A two-dimensional donor in a disc with a magnetic field, a flux line and a Robin wall: Temple and Lehmann bounds

In effective atomic units, H = ½(−i∇ + A)² − 1/r acts in the 2D continuum region r < 1.5, with ∂ψ/∂r = −½ψ at r = 1.5. The vector potential A_φ = r + 0.5/r describes a uniform field B = 2 and a line of 0.5 flux quanta at the centre. States go as e^(imφ). The wave function is regular at r = 0. Enclose E, the lowest level with m = 1. Levels are counted within that sector.

Bounds, including intermediate ones, are rounded outwards (lower ones down, upper ones up). Gaps and percentages come from the printed numbers.

If E < ρ ≤ E₂, the second level, then (H − E)(H − ρ) ≥ 0. That gives Temple's E ≥ ⟨H⟩ − variance/(ρ − ⟨H⟩) whenever ⟨H⟩ < ρ. Here ½(m/r + A_φ)² = 1.125/r² + 1.5 + ½r², so the kinetic energy has angular momentum 3/2. A polynomial with one node whose local energy Hψ/ψ is proved to exceed 8.94 shows that E₂ does too. Rounding down, take ρ = 8.9.

Put r = 1.5x and write the radial function as r^(3/2) f(x). On 0 < x < 1,
  Hf = [−16x f″ − 64f′ − (48 − 108x − 81x³)f]/(72x).
The measure is x⁴ dx, and f needs f′(1) = −(9/4)f(1). The first three basis functions are
  f₁ = 13 − 9x,  Hf₁ = −(2/3)/x + 51/2 − (27/2)x + (117/8)x² − (81/8)x³
  f₂ = 17x − 13x²,  Hf₂ = −(136/9)/x + 158/9 + (205/6)x − (39/2)x² + (153/8)x³ − (117/8)x⁴
  f₃ = 21x² − 17x³,  Hf₃ = −140/3 + 54x + (257/6)x² − (51/2)x³ + (189/8)x⁴ − (153/8)x⁵
i, j | ⟨fᵢ, fⱼ⟩ | ⟨fᵢ, Hfⱼ⟩ | ⟨Hfᵢ, Hfⱼ⟩
1, 1 | 223/35 | 13151/672 | 41083939/665280
1, 2 | 131/24 | 69403/4032 | 467277317/7983360
2, 2 | 1213/252 | 680629/41580 | 797322851/11975040
1, 3 | 19/4 | 4715/308 | 960521743/17297280
2, 3 | 1541/360 | 1022873/66528 | ≈70.3171139
3, 3 | 213/55 | 1552423/102960 | ≈81.0130971

Alone, f₁ has ⟨H⟩ = 65755/21408 ≈ 3.0715 and variance 0.2582. Subtracting 0.2582/5.829 ≈ 0.0443 gives E ≥ 3.0272.
The 2×2 secular equation ε² − 12.0919ε + 27.4774 ≈ 0 has roots 3.0333 and 9.0587 (rounded up), so E ≤ 3.0333. Lehmann's vector, which maximizes the Temple bound, is near
  f = 11f₁ − 4f₂ = 143 − 167x + 52x²,
  Hf = (478/9)/x + 3785/18 − (1711/6)x + (1911/8)x² − (1503/8)x³ + (117/2)x⁴,
with ⟨H⟩ ≈ 3.033308 and variance 0.01175. Subtracting 0.01175/5.867 ≈ 0.002003 gives E ≥ 3.03130.
The 3×3 secular equation ε³ − 32.3748ε² + 272.236ε − 555.752 ≈ 0 has roots 3.0328, 9.0150 and 20.328 (rounded up), so E ≤ 3.0328. Lehmann's vector is near
  f = 18f₁ − f₂ − 3f₃ = 234 − 179x − 50x² + 51x³,
  Hf = (28/9)/x + 5233/9 − (2635/6)x + (617/4)x² − (999/8)x³ − (225/4)x⁴ + (459/8)x⁵,
with ⟨H⟩ ≈ 3.03620 and variance 0.02078. Subtracting 0.02078/5.864 ≈ 0.00354 gives E ≥ 3.03266.

More polynomials close the gap, which is given relative to Δ = E₂ − E ≈ 5.91:
functions | Ritz upper | Temple with Ritz's vector | Lehmann lower | gap/Δ | seconds
1 | 3.072 | 3.027 | 3.027 | 0.0076 | 0.002
2 | 3.0333 | 3.0313 | 3.0313 | 3.4e-4 | 0.003
3 | 3.03279 | 3.03231 | 3.03266 | 2.2e-5 | 0.003
4 | 3.0327120 | 3.0327105 | 3.0327107 | 2.2e-7 | 0.005
6 | 3.0327119042 | 3.0327119027 | 3.0327119030 | 2.0e-10 | 0.008

At ρ = 8.9, raising the lower bound from 3.03266 to 3.0327119030 closes 40% of the 3-function gap.

Local-energy bounds on the same level with ∂ψ/∂r = −σψ at r = 1.5:
σ | lower | upper
0 | 2.6323 | 2.6324
0.7 | 3.1660 | 3.1661
7 | 4.5547 | 4.5548
∞ (ψ = 0) | 5.1284 | 5.1285